Pair creation of bosons on a tree of six sites

The a are boson annihilation operators. Enclose the lowest eigenvalue E₀ of
  (a) H = 10a₁†a₁ + 10a₂†a₂ + 10a₃†a₃ + 10a₄†a₄ + 10a₅†a₅ + 10a₆†a₆ + (3a₁a₂ + 3a₂a₃ + 3a₂a₄ + 3a₄a₅ + 3a₄a₆ + h.c.)
  (b) H = 8a₁†a₁ + 12a₂†a₂ + 8a₃†a₃ + 12a₄†a₄ + 8a₅†a₅ + 8a₆†a₆ + (a₁a₂ + a₂a₃ + 4a₂a₄ + a₄a₅ + a₄a₆ + h.c.)
  (c) H = 13a₁†a₁ + 18a₂†a₂ + 18a₃†a₃ + 18a₄†a₄ + 18a₅†a₅ + 13a₆†a₆ + (2a₁a₂ + 4a₂a₃ + 4a₂a₄ + 4a₄a₅ + 2a₄a₆ + h.c.)

Bounds are rounded outwards (lower ones down, upper ones up). Percentages come from the rounded numbers as printed.

(a) Write |A|² for A†A, and share each pair term between the squares of its two sites:
  |6a₁ + a₂†|² = 1 + 36a₁†a₁ + a₂†a₂ + (6a₁a₂ + h.c.)
  |a₁† + 6a₂ + a₃† + a₄†|² = 3 + a₁†a₁ + 36a₂†a₂ + a₃†a₃ + a₄†a₄ + (6a₁a₂ + a₃†a₁ + a₄†a₁ + 6a₂a₃ + 6a₂a₄ + a₄†a₃ + h.c.)
  |a₂† + 6a₃|² = 1 + a₂†a₂ + 36a₃†a₃ + (6a₂a₃ + h.c.)
  |a₂† + 6a₄ + a₅† + a₆†|² = 3 + a₂†a₂ + 36a₄†a₄ + a₅†a₅ + a₆†a₆ + (6a₂a₄ + a₅†a₂ + a₆†a₂ + 6a₄a₅ + 6a₄a₆ + a₆†a₅ + h.c.)
  |a₄† + 6a₅|² = 1 + a₄†a₄ + 36a₅†a₅ + (6a₄a₅ + h.c.)
  |a₄† + 6a₆|² = 1 + a₄†a₄ + 36a₆†a₆ + (6a₄a₆ + h.c.)
Subtracting these from H with weights 1/4, 1/4, 1/4, 1/4, 1/4, 1/4 leaves R, where
  4R = −10 + 3a₁†a₁ + a₂†a₂ + 3a₃†a₃ + a₄†a₄ + 3a₅†a₅ + 3a₆†a₆ − (a₃†a₁ + a₄†a₁ + a₅†a₂ + a₆†a₂ + a₄†a₃ + a₆†a₅ + h.c.).
The quadratic part of 4R is |a₂ − a₅ − a₆|² + 2|a₅ − a₆|² + |−a₁ − a₃ + a₄|² + 2|a₁ − a₃|², so E₀ ≥ −5/2 = −2.5.

For an upper bound, take (15 − 2a₁†a₂† − 2a₂†a₃† − 2a₂†a₄† − 2a₄†a₅† − 2a₄†a₆†)|0⟩. With amplitudes v₀ and vᵢⱼ, pair couplings g and frequencies ω, the energy is 2v₀Σ gᵢⱼvᵢⱼ + Σ (ωᵢ + ωⱼ)vᵢⱼ² over the squared norm. So ⟨H⟩ = [30·(−30) + 20·4 + 20·4 + 20·4 + 20·4 + 20·4]/245 = −100/49 ≤ −2.0408.

Hence −2.5 ≤ E₀ ≤ −2.0408, a gap of 23% of the trial energy's depth below the vacuum (at 0). Numerically (uncertified) E₀ ≈ −2.4606, so the upper bound has 91% of the slack.

(b) Take
  |14a₁ + a₂†|² = 1 + 196a₁†a₁ + a₂†a₂ + (14a₁a₂ + h.c.)
  |a₁† + 22a₂ + a₃† + 4a₄†|² = 18 + a₁†a₁ + 484a₂†a₂ + a₃†a₃ + 16a₄†a₄ + (22a₁a₂ + a₃†a₁ + 4a₄†a₁ + 22a₂a₃ + 88a₂a₄ + 4a₄†a₃ + h.c.)
  |a₂† + 14a₃|² = 1 + a₂†a₂ + 196a₃†a₃ + (14a₂a₃ + h.c.)
  |4a₂† + 22a₄ + a₅† + a₆†|² = 18 + 16a₂†a₂ + 484a₄†a₄ + a₅†a₅ + a₆†a₆ + (88a₂a₄ + 4a₅†a₂ + 4a₆†a₂ + 22a₄a₅ + 22a₄a₆ + a₆†a₅ + h.c.)
  |a₄† + 14a₅|² = 1 + a₄†a₄ + 196a₅†a₅ + (14a₄a₅ + h.c.)
  |a₄† + 14a₆|² = 1 + a₄†a₄ + 196a₆†a₆ + (14a₄a₆ + h.c.)
Subtracting these from H with weights 1/28, 1/44, 1/28, 1/44, 1/28, 1/28 leaves R, where
  308R = −296 + 301a₁†a₁ + 174a₂†a₂ + 301a₃†a₃ + 174a₄†a₄ + 301a₅†a₅ + 301a₆†a₆ − (7a₃†a₁ + 28a₄†a₁ + 28a₅†a₂ + 28a₆†a₂ + 28a₄†a₃ + 7a₆†a₅ + h.c.).
Its quadratic part is diagonally dominant, hence nonnegative, so E₀ ≥ −74/77 ≥ −0.9611.

For an upper bound, take (16 − a₁†a₂† − a₂†a₃† − 3a₂†a₄† − a₄†a₅† − a₄†a₆†)|0⟩. So ⟨H⟩ = [32·(−16) + 20 + 20 + 24·9 + 20 + 20]/269 = −216/269 ≤ −0.8029.

Hence −0.9611 ≤ E₀ ≤ −0.8029, a gap of 20% of the trial energy's depth below the vacuum (at 0). Numerically E₀ ≈ −0.9010, so the upper bound has 62% of the slack.

(c) Take
  |12a₁ + a₂†|² = 1 + 144a₁†a₁ + a₂†a₂ + (12a₁a₂ + h.c.)
  |a₁† + 17a₂ + 2a₃† + 2a₄†|² = 9 + a₁†a₁ + 289a₂†a₂ + 4a₃†a₃ + 4a₄†a₄ + (17a₁a₂ + 2a₃†a₁ + 2a₄†a₁ + 34a₂a₃ + 34a₂a₄ + 4a₄†a₃ + h.c.)
  |2a₂† + 17a₃|² = 4 + 4a₂†a₂ + 289a₃†a₃ + (34a₂a₃ + h.c.)
  |2a₂† + 17a₄ + 2a₅† + a₆†|² = 9 + 4a₂†a₂ + 289a₄†a₄ + 4a₅†a₅ + a₆†a₆ + (34a₂a₄ + 4a₅†a₂ + 2a₆†a₂ + 34a₄a₅ + 17a₄a₆ + 2a₆†a₅ + h.c.)
  |2a₄† + 17a₅|² = 4 + 4a₄†a₄ + 289a₅†a₅ + (34a₄a₅ + h.c.)
  |a₄† + 12a₆|² = 1 + a₄†a₄ + 144a₆†a₆ + (12a₄a₆ + h.c.)
Subtracting these from H with weights 1/12, 1/17, 1/17, 1/17, 1/17, 1/12 leaves R, where
  204R = −346 + 192a₁†a₁ + 91a₂†a₂ + 156a₃†a₃ + 91a₄†a₄ + 156a₅†a₅ + 192a₆†a₆ − (24a₃†a₁ + 24a₄†a₁ + 48a₅†a₂ + 24a₆†a₂ + 48a₄†a₃ + 24a₆†a₅ + h.c.).
Its quadratic part is diagonally dominant, hence nonnegative, so E₀ ≥ −173/102 ≥ −1.6961.

For an upper bound, take (16 − a₁†a₂† − 2a₂†a₃† − 2a₂†a₄† − 2a₄†a₅† − a₄†a₆†)|0⟩. So ⟨H⟩ = [32·(−28) + 31 + 36·4 + 36·4 + 36·4 + 31]/270 = −67/45 ≤ −1.4888.

Hence −1.6961 ≤ E₀ ≤ −1.4888, a gap of 14% of the trial energy's depth below the vacuum (at 0). Numerically E₀ ≈ −1.6490, so the upper bound has 77% of the slack.